How much frustration a ferromagnet on a six-coordinated tetragonal net survives, J = (J₁, −1, −1)

Spins 1/2 sit on an infinite six-coordinated tetragonal net. Its 3D cell has four sites (A1 to A4), and A3(1,1,0) is A3 shifted by (1,1,0) cells. Each cell's twelve bonds form three symmetry classes:
class 1, J₁ > 0: A1–A3(1,1,0), A2–A4(1,−1,0) (making dimers)
class 2, J₂ = −1: A1–A2, A1–A2(0,0,−1), A1–A4, A1–A4(0,0,−1), A2–A3, A2–A3(0,0,1), A3–A4, A3–A4(0,0,−1) (making one-dimensional strands)
class 3, J₃ = −1: A1–A3(0,1,0), A2–A4(1,0,0) (making dimers)
H = Σ J Sᵢ·Sⱼ counts each bond once, with ħ = 1. Bound J₁*, the largest J₁ at which the fully polarized state is a ground state.

Bounds are rounded outwards (lower ones down, upper ones up), and a tiny safety margin can shift even round values. Gaps and percentages come from the printed bounds.

Let p₁, p₂, p₃ average the singlet projector Π = 1/4 − S·S by class. A cell's energy exceeds the polarized state's by −2J₁p₁ + 8p₂ + 2p₃. Three spins obey aΠ₁₂ + bΠ₂₃ ≥ Π₁₃/(1/a + 1/b) for a, b > 0, like conductances in series. The path A1–A3(0,1,0)–A2(0,1,0)–A4(1,1,0)–A3(1,1,0) spans a class-1 bond. Sharing each ferromagnetic coupling among that path's symmetry copies gives 2 to each of its two class-2 bonds and 1/2 to each of its two class-3 bonds. So J₁* ≥ 1/(2 × 1/2 + 2 × 2) = 1/5.

To test magnons of long wavelength, tilt the spins by small angles proportional to u = 0, 1, 1, 0 on A1, A2, A3, A4, growing by 5, 0 and 0 per cell along the axes. A bond's Π is then proportional to (Δu)², and by class Σ(Δu)² is 4² + 6² = 52, 4 × 1² = 4 and 1² + 4² = 17. So J₁* ≤ (4 + 17)/52 = 21/52 < 0.404.

Each of these optimized states lies below the polarized one for J₁ over its entry, by interval arithmetic.
state | J₁* ≤
one magnon, with Bloch phases (0°, 2°, 0°) per cell | 0.401
16 unentangled spins, repeated by (2,0,0) (0,2,0) (0,0,1), with p₁ = 0.50 | 0.439
one 16-site cluster, repeated by (2,0,0) (0,2,0) (0,0,1), with p₁ = 0.56 | 0.409
one 16-site cluster joined by four 4-site gates, repeated by (2,0,0) (0,2,0) (0,0,1), with p₁ = 0.56 | 0.409
A search for compact bound states of two, three or four magnons found none that beats one magnon.

Spread the coefficients of −2J₁p₁ + 8p₂ + 2p₃ over a cluster to make an operator W, perhaps with added terms whose weights cancel over equivalent places. If W ≥ 0, then summing its symmetry copies shows that no state lies below the polarized one, so J₁* ≥ J₁. Here are six of 50 clusters tried with tuned weights, each the best trade-off of bound and simplicity in its size range, except V, picked as a weaker contrast:
I, a pentagon with one of its 20 neighbours: A1, A2, A4(1,0,0), A2(0,1,0), A3(0,1,0), A1(0,0,1)
II, a hexagon with two of its 22 neighbours: A1, A2, A4(1,0,0), A3(1,0,0), A4(1,0,−1), A2(0,0,−1), A1(1,0,0), A3(1,1,0)
III, a hexagon with four of its 22 neighbours: A1, A2, A1(0,0,1), A3(0,1,1), A4(0,1,0), A3(0,1,0), A4, A2(0,1,0), A4(1,0,0), A2(−1,1,0)
IV, a hexagon with six of its 22 neighbours: A1, A2, A1(0,0,1), A3(1,1,1), A4(1,1,0), A3(1,1,0), A2(0,1,0), A4(1,0,0), A1(1,0,0), A3(0,1,0), A1(1,0,1), A3(0,1,1)
V, A1 with five of its six neighbours and seven further sites: A1, A3(0,1,0), A2, A2(0,0,−1), A3, A4, A4(0,0,−1), A2(0,1,0), A2(0,1,−1), A4(1,0,0), A4(1,0,−1), A1(0,0,1), A1(0,0,−1)
VI, a hexagon with eight of its 22 neighbours: A1, A2, A1(0,0,1), A3(1,1,1), A4(1,1,0), A3(1,1,0), A4, A2(1,1,0), A2(0,1,0), A4(1,0,0), A1(1,0,0), A3(0,1,0), A1(1,0,1), A3(0,1,1)
The table has the best J₁ at which a search by Newton's method certified each, to 0.001, with the number of free weights in brackets.
cluster | sites | equal weights | tuned weights | added pair terms | added four-site terms | gap relative to 0.401 | seconds
I | 6 | 0.181 | 0.199 (3) | 0.199 (6) | 0.199 (12) | 50% | 0.2
II | 8 | 0.166 | 0.199 (3) | 0.199 (6) | 0.199 (14) | 50% | 0.5
III | 10 | 0.199 | 0.199 (2) | 0.199 (3) | none free | 50% | 0.4
IV | 12 | 0.255 | 0.305 (3) | 0.309 (9) | not run | 23% | 2
V | 13 | 0.134 | 0.199 (7) | 0.199 (22) | not run | 50% | 12
VI | 14 | 0.236 | 0.312 (4) | 0.319 (11) | not run | 20% | 6

At J₁ = 0.31, number the sites of VI from 1 to 14 and share out these weights evenly:
Π, class 1, total −0.62: −0.38 over 1–6, 3–4; −0.24 over 9–10
Π, class 2, total 8: 4.03 over 1–2, 2–3, 4–5, 5–6; 0.33 over 1–7, 3–7, 4–8, 6–8; 3.64 over 9–12, 9–14, 10–11, 10–13
Π, class 3, total 2: 0.98 over 1–12, 3–14, 4–13, 6–11; 1.02 over 2–10, 5–9
Interval Cholesky factorization proves W ≥ 0.0039 outside the polarized multiplet, where it vanishes, so J₁* ≥ 0.31. The table's 0.312 comes from a separate certificate at that J₁, with the weights tuned to seven decimals.

The best lower bound is the table's entry for VI with added pair terms, whose certificate isn't printed. So 0.319 ≤ J₁* ≤ 0.401. Cluster VI closes 59% of the distance from 0.2 to 0.401. No state tried beats the single magnon's 0.401, but the bounds leave room for one.